Second-order bounds on the dipole moment μ_z of 2-cyclopentenone

2-Cyclopentenone, C₅H₆O, has the SMILES O=C1C=CCC1, whose order numbers its heavy atoms. Its heavy atoms are held planar, with these (x, y, z) in Å and their images under x → −x: O1 (0, −2.54, −0.08), C2 (0, −1.33, 0.04), C3 (0, −0.56, 1.31), C4 (0, 0.76, 1.05), C5 (0, 1.08, −0.43), C6 (0, −0.31, −1.11), H on C5 (0.88, 1.68, −0.70), H on C6 (−0.88, −0.48, −1.74). The other hydrogens lie on the outer bisectors, with C–H = 1.09 Å. π means odd in x. Ĥ is the Coulomb Hamiltonian of 8 π electrons (36 more are frozen) in 8 orbitals: π₁² π₂² π₃² π₄² of Hartree–Fock (RHF) in cc-pVDZ, and the 4 virtual π combinations closest to the STO-3G space. Its rounded integrals define a finite-basis problem, not the continuum one. Energies are in Eh, with totals counted from E(RHF) = −267.704 Eh. The Fock levels are π₁ −0.645 (35% on H), π₂ −0.544 (32% on H), π₃ −0.496 (32% on O1), π₄ −0.377 (42% on C3), π₅ 0.186 (36% on C4), π₆ 0.344 (34% on C3), π₇ 0.562 (49% on H) and π₈ 0.728 (45% on H). Percentages are uncertified weights of orbitals on atoms (all H together) and, below, of vectors in excitations i → a of the RHF determinant (only the largest are listed).

ψ is the lowest of 1764 ¹A′ states (in Cs), and A is the dipole moment μ_z, Σqz over all charges q, about the centre of nuclear charge (in D). Operators are projected on these states. Enclose ⟨A⟩ in ψ with a width quadratic in the error of the trial states φ: Ritz vectors in the Hartree–Fock determinant's Krylov spaces. A sharp floor under the second level may be used. Bounds are rounded outwards. Widths are taken from the printed bounds; other table entries, intermediate steps and diagnostics use unrounded values.

As exceptions, shares of the width and ratios quoted in the text come from the printed numbers. The bound s on the sine of φ's angle to ψ is rounded up.

The one-electron matrix of A has the rounded eigenvalues −5.92, −4.71, 0.22, 0.78, 2.35, 3.89, 5.45, 9.07, and the frozen electrons add −11.11. Filling the unrounded ones from either end with 4 pairs gives A₋ = −30.4 ≤ A ≤ A₊ = 30.5. The second ¹A′ level (20% π₄ → π₅), rounded down, is β = 0.315. A verified Cholesky factorization of Ĥ − β plus a rank-one term proves that only ψ lies below it (this step needs the whole matrix, and is not timed below). Let E and a be the means in φ, r = (Ĥ − E)φ, σ = ‖r‖ and f = (A − a)φ. By Temple and Eckart, the sine of φ's angle to ψ is at most s = σ/√(σ² + (β − E)²).

For x ⊥ φ, subtracting [Ĥ, |x⟩⟨φ| − |φ⟩⟨x|] from A leaves ⟨A⟩ unchanged since ψ is an eigenstate (the hypervirial theorem). In φ, the mean becomes a′ = a − 2⟨r, x⟩ and the spread ρ = ‖f − Kx‖, where K is Ĥ − E projected off φ. Splitting ψ along and across φ then puts ⟨A⟩ between a′ ∓ 2sρ + s²(A∓ − a′ ∓ 2σ‖x‖), and solving Kx ≈ f removes the term linear in s.

Krylov 6 has E = −0.0666 and σ = 0.01484, so s = 0.01484/√(0.01484² + 0.3816²) ≈ 0.0389. It has a = 0.1716, ‖f‖ = 3.754 and ⟨r, f⟩ = 0.000424. On f, K has mean 0.69757 and root mean square 0.72116, so the best multiple is x = (0.69757/0.72116²) f = 1.34 f, with ρ = 3.754×√(1 − (0.69757/0.72116)²) ≈ 0.952. With x minimizing ρ among m vectors f, Kf, …:
m | ms | ρ | ‖x‖ | a′ | 2sρ | lower | upper
0 | – | 3.75 | 0 | 0.1716 | 0.292 | −0.17 | 0.51
1 | 7 | 0.952 | 5.04 | 0.1704 | 0.0740 | 0.05 | 0.30
2 | 19 | 0.403 | 5.69 | 0.1684 | 0.0313 | 0.09 | 0.25
4 | 34 | 0.116 | 5.88 | 0.1683 | 0.00899 | 0.11 | 0.23
8 | 52 | 0.0192 | 5.92 | 0.1680 | 0.00149 | 0.120 | 0.216
16 | 75 | 0.000157 | 5.92 | 0.1680 | 1.22×10⁻⁵ | 0.121 | 0.215

At m = 8 the bounds are 0.1680 − 0.00149 − 0.00151×(30.57 + 0.18) and 0.1680 + 0.00149 + 0.00151×(30.33 + 0.18). The two terms in ρ are then 3.1% of the width, against 86% at m = 0. The last x is 28% π₄ → π₆, 20% π₂ → π₅ and 15% π₃ → π₆, and its largest contributions to a′ − a are −0.0081 (π₄ → π₅), 0.0066 (π₃ → π₅) and −0.0057 (π₂ → π₅).

Diagonalization gives 0.168111, from which these errors are counted. Each row uses the first m within 15% of its best width, and the last column divides its width by 0.0512, the distance from RHF's 0.2193 to the uncertified true 0.1681 (A₋ or A₊ marks a bound no better than that):
φ | dimension | σ | s | error of a | of the last a′ | width at m = 0 | m used | lower | upper | relative width
RHF | 1 | 0.263 | 0.641 | 0.051 | −0.017 | 36 | 1 | −16 | 16 | 620
Krylov 2 | 2 | 0.115 | 0.296 | 0.046 | −0.0040 | 10 | 2 | −3.1 | 3.4 | 130
Krylov 4 | 4 | 0.0324 | 0.0847 | 0.013 | −0.00088 | 1.8 | 4 | −0.08 | 0.42 | 9.8
Krylov 6 | 6 | 0.0148 | 0.0389 | 0.0035 | −0.00011 | 0.68 | 8 | 0.120 | 0.216 | 1.9
Krylov 8 | 8 | 0.00554 | 0.0146 | 0.00089 | −1.3×10⁻⁶ | 0.24 | 8 | 0.161 | 0.175 | 0.27
Krylov 12 | 12 | 0.000458 | 0.00121 | −0.00016 | 3.0×10⁻⁷ | 0.019 | 16 | 0.168067 | 0.168156 | 0.0017

From Krylov 2 to Krylov 12, s falls 240-fold, the plain width 530-fold and the corrected one 73000-fold. The RHF value, 0.2193499, is first excluded by Krylov 6, and Krylov 12 proves that correlation in this space lowers ⟨A⟩ by 0.051193 to 0.051283 D. ⟨A⟩ is positive, as Krylov 6 is the first to prove. Of the uncertified shift, −0.051, changes of occupation (chiefly π₂ −0.026, π₃ −0.038, π₄ −0.070, π₅ +0.080 and π₆ +0.045) supply −0.104. The other 0.053 is off-diagonal, A_pq times the density matrix, with its largest terms from π₂–π₃ (2×2.06×0.0175 ≈ 0.072), π₁–π₃ (2×2.84×0.00969 ≈ 0.055) and π₄–π₆ (2×1.36×(−0.0161) ≈ −0.044).

Changing O1–C2 from 1.22 Å (moving its two sides rigidly), with new orbitals, Krylov 12 gives:
O1–C2 | RHF | range | s | m | ρ | a′ | lower | upper
1.10 Å | 0.159 | [−30.5, 30.5] | 0.00091 | 16 | 5.5×10⁻⁵ | 0.127479 | 0.127453 | 0.127504
1.30 Å | 0.266 | [−30.4, 30.4] | 0.0018 | 16 | 0.00017 | 0.19511 | 0.19501 | 0.19521
1.50 Å | 0.39 | [−30.3, 30.3] | 0.0043 | 16 | 0.00081 | 0.2607 | 0.2601 | 0.2613

So ⟨A⟩ rises at each step from 1.10 Å to 1.50 Å.